Free energy of the face-cubic antiferromagnet on the diamond lattice

The infinite diamond lattice has sites A and B in each cell (x,y,z). The bonds are A–B, A–B(−1,0,0), A–B(0,−1,0), A–B(0,0,−1) and their translates, where a bare letter means cell 0. Each site has a unit vector along one of the axes X, Y, Z or their opposites x, y, z, and cᵢⱼ is the scalar product of two of them. The Boltzmann weight has a factor (2/3)^cᵢⱼ for each bond. Z sums these weights on a box of N sites with free boundaries. Bound p = lim (ln Z)/N, which is −βf per site.

Bounds are rounded outwards (lower ones down, upper ones up), and the gaps between them come from the printed numbers.

The best product state found is uniform. Its mean log weight is zero, so its entropy gives p ≥ 1.7917 (Gibbs–Bogoliubov).

Order the sites by z, then y, then x, then letter, and write the weight as a product of one factor W per site, which depends on that site and on a few earlier ones, its shield. Summing over the last site turns its W into a number R(shield), and so on backwards, so each site multiplies Z by between min R and max R. Moving a positive factor from some sites in one W to their translates in another leaves p unchanged, and can make R more even. Each site is numbered 0, and its shield 1, 2, … is the first k of its list, but always includes those before the semicolon, with which it interacts.
A: B(−1,0,0), B(0,−1,0), B(0,0,−1); B(1,−1,0), B(0,1,−1), B(1,0,−1), B(1,1,−1)
B: A; B(1,−1,0), B(0,1,−1), B(1,0,−1), B(−1,0,0), B(1,1,−1), B(2,−1,0)
Shield states are listed up to rotations and reflections of all the spins together.

With nothing moved, only the sites that interact with site 0 matter.
A: W = (2/3)^(c₀₁ + c₀₂ + c₀₃), so R(XXX) = 8/27 + 4 + 27/8 = 1657/216, R(XXY) = R(XYX) = R(XYY) = 4/9 + 2/3 + 2 + 9/4 + 3/2 = 247/36, R(XYZ) = 3×2/3 + 3×3/2 = 13/2, and otherwise R = 37/6.
B: W = (2/3)^c₀₁, and R = 2/3 + 4 + 3/2 = 37/6 always.
Hence 37/6 × 37/6 ≤ e^(2p) ≤ 1657/216 × 37/6, and 1.819 ≤ p ≤ 1.929.

At k = 3, move factors from 1,2 of A to 0,2 of B and 2,3 of A to 0,3 of B.
A: W = (2/3)^(c₀₁ + c₀₂ + c₀₃) · (17/18)^(c₁₂ + c₂₃), so R(XXX) = 6.843, R(XXY) = R(XYY) = 6.480, R(XXx) = R(XYx) = R(Xxx) = 0.667 + 4 + 1.500 = 6.167, R(XYX) = 6.861, R(XYZ) = 6.500, R(XYy) = R(XxY) = 6.529, R(XxX) = 0.747 + 4×1.121 + 1.682 = 6.913.
B: W = (2/3)^c₀₁ · (18/17)^(c₀₂ + c₀₃), so R(XXX) = 0.747 + 4 + 1.338 = 6.085, R(XXY) = R(XYX) = 6.126, R(XXx) = R(XYy) = R(XxX) = 6.167, R(XYY) = 6.180, R(XYZ) = 6.173, R(XYx) = R(XxY) = 6.221, R(Xxx) = 0.5947 + 4 + 1.6817 ≈ 6.276.
Hence, rounding outwards, 6.166 × 6.085 ≤ e^(2p) ≤ 6.914 × 6.277, and 1.812 ≤ p ≤ 1.886.

At k = 4, move factors from 1,2 of A to 0,2 of B; 1,3 of A to 0,4 of B and 2,3 of A to 0,3 of B.
A: W = (2/3)^(c₀₁ + c₀₂ + c₀₃) · (18/19)^(c₁₂ + c₁₃ + c₂₃). The 48 sums run from R(XXYX) = 0.421 + 0.632 + 2×0.947 + 2.132 + 1.421 = 6.500 to R(XXXX) = 0.2519 + 4×0.8503 + 2.8697 ≈ 6.523.
B: W = (2/3)^c₀₁ · (19/18)^(c₀₂ + c₀₃ + c₀₄). The 48 sums run from R(XXXX) = 0.784 + 4 + 1.275 = 6.059 to R(Xxxx) = 0.567 + 4 + 1.764 = 6.331.
Hence, rounding outwards, 6.500 × 6.059 ≤ e^(2p) ≤ 6.523 × 6.331, and 1.836 ≤ p ≤ 1.861.

Next, arbitrary moved factors are optimized for each side separately, the lower one by a local search. The upper bound is then the Markov entropy decomposition, which replaces the entropy per site by that of a site given its shield. Gaps are relative to Δ = p − 1.7918, the gain over uniformly random states, which is 0.0551 at the midpoint of the best bounds.
k | shield states | p ≥ | p ≤ | gap/Δ | time
1 | 12 | 1.819 | 1.929 | 200% | 0.05 s
2 | 14 | 1.819 | 1.882 | 114% | 0.05 s
3 | 22 | 1.819 | 1.882 | 114% | 0.06 s
4 | 96 | 1.8420 | 1.8518 | 18% | 0.1 s
5 | 472 | 1.8423 | 1.8516 | 17% | 0.2 s
6 | 2,496 | 1.8451 | 1.8487 | 6.5% | 2 s
7 | 13,792 | 1.8451 | 1.8486 | 6.4% | 15 s

Adding B(1,−1,0) for A and B(1,0,−1) for B at k = 4 divides the gap by 6.4, while adding B(0,1,−1) for B at k = 3 doesn't change it to the digits shown. The Bethe approximation, 1.8466, is not excluded by the bounds. At k = 5, the upper bound is 1.929 with nothing moved, no better with one-site factors, 1.8519 with pairs and 1.8516 with triples, as with all factors.

The local distribution that attains the k = 7 upper bound has, uncertified, ⟨cᵢⱼ⟩ = −0.145, against 0 in the product state. With the weight (2/3)^(cᵢⱼ) changed to w^(cᵢⱼ), the bounds on p are these.
w | product state ≥ | k = 5 ≥ | k = 5 ≤
1/3 | 2.251 | 2.264 | 2.370
1/2 | 1.791 | 1.930 | 1.984
3/5 | 1.791 | 1.870 | 1.890
2/3 | 1.791 | 1.8423 | 1.8516
3/4 | 1.791 | 1.8178 | 1.8210
4/5 | 1.791 | 1.8076 | 1.8091
7/8 | 1.791 | 1.79756 | 1.79785